Confining the equilibrium size of ¹A₁ in two electrons on three charges 2/3 (isosceles triangle with apex angle 150°)

Two electrons move in the continuum around fixed point charges: X(1) and X(3) are each a distance R from X(2), at an angle of 150°. In atomic units Ĥ = h₁ + h₂ + 1/r₁₂ + C/R, with h = −∇²/2 − (2/3)/r_X(1) − (2/3)/r_X(2) − (2/3)/r_X(3). Here C/R is the centres' exact repulsion, so C is 2·(4/9)/1 + (4/9)/1.932 ≈ 1.119. The point group is C2v, with X(1) at (0, 0.97, −0.09)R, X(2) at (0, 0, 0.17)R and X(3) at (0, −0.97, −0.09)R. E(R) is the lowest level in ¹A₁ (totally symmetric). Where is its minimum, with the shape held fixed?

Bounds are rounded outwards (lower ones down, upper ones up), C is rounded down in the bound for small R, and each chord's constant term comes from its rounded slope. Gaps and percentages come from the printed numbers, and the gaps are rounded up.

At each size, h is replaced by certified lower bounds on its levels, and 1/r₁₂ by the smaller (Q r₁₂ Q)⁻¹ on a set Q of orbital pairs. That is Bazley's lower bound on E, and it also gives a ρ below the next level. A normalized ψ of K correlated Gaussians gives the upper bound λ, with residual r = (Ĥ − λ)ψ. For a shift c that makes Ĥ + c positive, (Ĥ − E)(Ĥ − ρ)/(Ĥ + c) ≥ 0. This weighted form of Temple's inequality puts E within the gap μ(ρ + c)/(ρ − λ) of λ, for a certified μ ≥ ⟨r|(Ĥ + c)⁻¹|r⟩, rounded up far enough to cover the rounding of λ. An uncertified scan with a small basis locates the well and guides the choice of sizes. At R = 1.54, where ρ = −0.425 and c = 2.244:

K | λ | weighted gap
8 | −0.7281 | 0.00732·1.819/0.3031 ≤ 0.0440
16 | −0.73062 | 0.00135·1.819/0.30562 ≤ 0.00804
32 | −0.73107 | 0.000194·1.819/0.30607 ≤ 0.00116
64 | −0.731136 | 1.79×10⁻⁵·1.819/0.306136 ≤ 0.000107
128 | −0.7311417 | 1.99×10⁻⁶·1.819/0.3061417 ≤ 0.0000119
256 | −0.73114235 | 2.62×10⁻⁷·1.819/0.30614235 ≤ 0.00000156

The well's lowest upper bound is U = −0.73114235, at R = 1.54. Other sizes, each with its own c, can do with fewer Gaussians where they lie well above that:

R | Bazley | ρ | K | λ | weighted gap | best lower bound L | seconds
0.45 | 0.1222 | 0.703 | 8 | 0.1535 | 0.00616·3.917/0.5495 ≤ 0.0440 | 0.1222 | 3.1
1 | −0.6797 | −0.267 | 16 | −0.66073 | 0.00108·2.595/0.39373 ≤ 0.00712 | −0.66785 | 3.3
1.37 | −0.7411 | −0.396 | 64 | −0.7268806 | 1.70×10⁻⁵·1.958/0.3308806 ≤ 0.0001006 | −0.7269812 | 6.4
1.49 | −0.7442 | −0.418 | 128 | −0.7308184 | 1.98×10⁻⁶·1.862/0.3128184 ≤ 0.0000118 | −0.7308302 | 11
1.526 | −0.7442 | −0.423 | 256 | −0.73111753 | 2.19×10⁻⁷·1.834/0.30811753 ≤ 0.00000131 | −0.73111884 | 34
1.5355 | −0.7440 | −0.425 | 256 | −0.73113968 | 2.39×10⁻⁷·1.817/0.30613968 ≤ 0.00000142 | −0.73114110 | 38
1.54 | −0.7442 | −0.425 | 256 | −0.73114235 | 2.62×10⁻⁷·1.819/0.30614235 ≤ 0.00000156 | −0.73114391 | 46
1.545 | −0.7440 | −0.424 | 256 | −0.73113954 | 2.77×10⁻⁷·1.822/0.30713954 ≤ 0.00000165 | −0.73114119 | 39
1.555 | −0.7439 | −0.426 | 256 | −0.73111604 | 3.09×10⁻⁷·1.805/0.30511604 ≤ 0.00000183 | −0.73111787 | 38
1.59 | −0.7433 | −0.431 | 128 | −0.7308550 | 2.02×10⁻⁶·1.776/0.2998550 ≤ 0.0000120 | −0.7308670 | 9.9
1.72 | −0.7392 | −0.443 | 64 | −0.727853 | 1.98×10⁻⁵·1.697/0.284853 ≤ 0.000118 | −0.727971 | 5.5
2.25 | −0.7067 | −0.466 | 32 | −0.69860 | 0.000219·1.467/0.23260 ≤ 0.00139 | −0.69999 | 4.3
4.5 | −0.5752 | −0.463 | 8 | −0.5697 | 0.00728·1.139/0.1067 ≤ 0.0778 | −0.5752 | 3.4
9.5 | −0.4880 | −0.470 | 8 | −0.4861 | 0.00145·1.143/0.0161 ≤ 0.1030 | −0.4880 | 3.4

Scaling lengths by R turns R²Ĥ into a kinetic energy plus R times a fixed potential, so R²E is concave and lies above its chords. Between sizes a and b, R²(E − U) is therefore at least its own chord less |U|(R − a)(b − R). Give each size with L > U the reach w = R√((L − U)/|U|), rounded down. By Cauchy–Schwarz, E stays above U between two sizes whose reaches add up to more than the step between them:

R | L − U | w | w + next w, against the step
0.45 | 0.85334235 | 0.486 | 0.78 > 0.55
1 | 0.06329235 | 0.294 | 0.397 > 0.37
1.37 | 0.00416115 | 0.103 | 0.1337 > 0.12
1.49 | 0.00031215 | 0.0307 | 0.03935 > 0.036
1.526 | 0.00002351 | 0.00865 | 0.01065 > 0.0095
1.5355 | 0.00000125 | 0.002 | —
1.54 | −0.00000156 | no reach | —
1.545 | 0.00000116 | 0.00194 | 0.01093 > 0.01
1.555 | 0.00002448 | 0.00899 | 0.03979 > 0.035
1.59 | 0.00027535 | 0.0308 | 0.1438 > 0.13
1.72 | 0.00317135 | 0.113 | 0.577 > 0.53
2.25 | 0.03115235 | 0.464 | 2.534 > 2.25
4.5 | 0.15594235 | 2.07 | 7.54 > 5
9.5 | 0.24314235 | 5.47 | —

For small R, uniting the centres and dropping the electrons' repulsion (1s², charge 2) gives E ≥ −4 + 1.1189/R, which is at least −0.28 up to R = 0.3. Its reach there is 0.235, and 0.721 > 0.15 joins it to R = 0.45. For large R, the lowest level of h is above −0.3635 at R = 9.5 and never falls on stretching (Lieb and Simon), so from there on E ≥ −0.7270 > U. Over all R, then, E is lowest between R = 1.5355 and 1.545 (±0.31%). The chords there, rounded down to R²E ≥ 1.73118140 − 2.25010539R and 1.73761096 − 2.25428043R, keep E above −0.7311444 and −0.7311448, so that minimum is in [−0.7311448, −0.73114235]. The minimum is between 0.28669790 and 0.2867004 below separated centres with one 1s electron on a charge 2/3 and one 1s electron on another charge 2/3 (−2/9 − 2/9 = −4/9), a depth known to ±0.00044%. Other ways of breaking up, or of changing shape, may lie lower. Bazley's bounds alone first exceed U at R = 1 and 2.25, going outwards.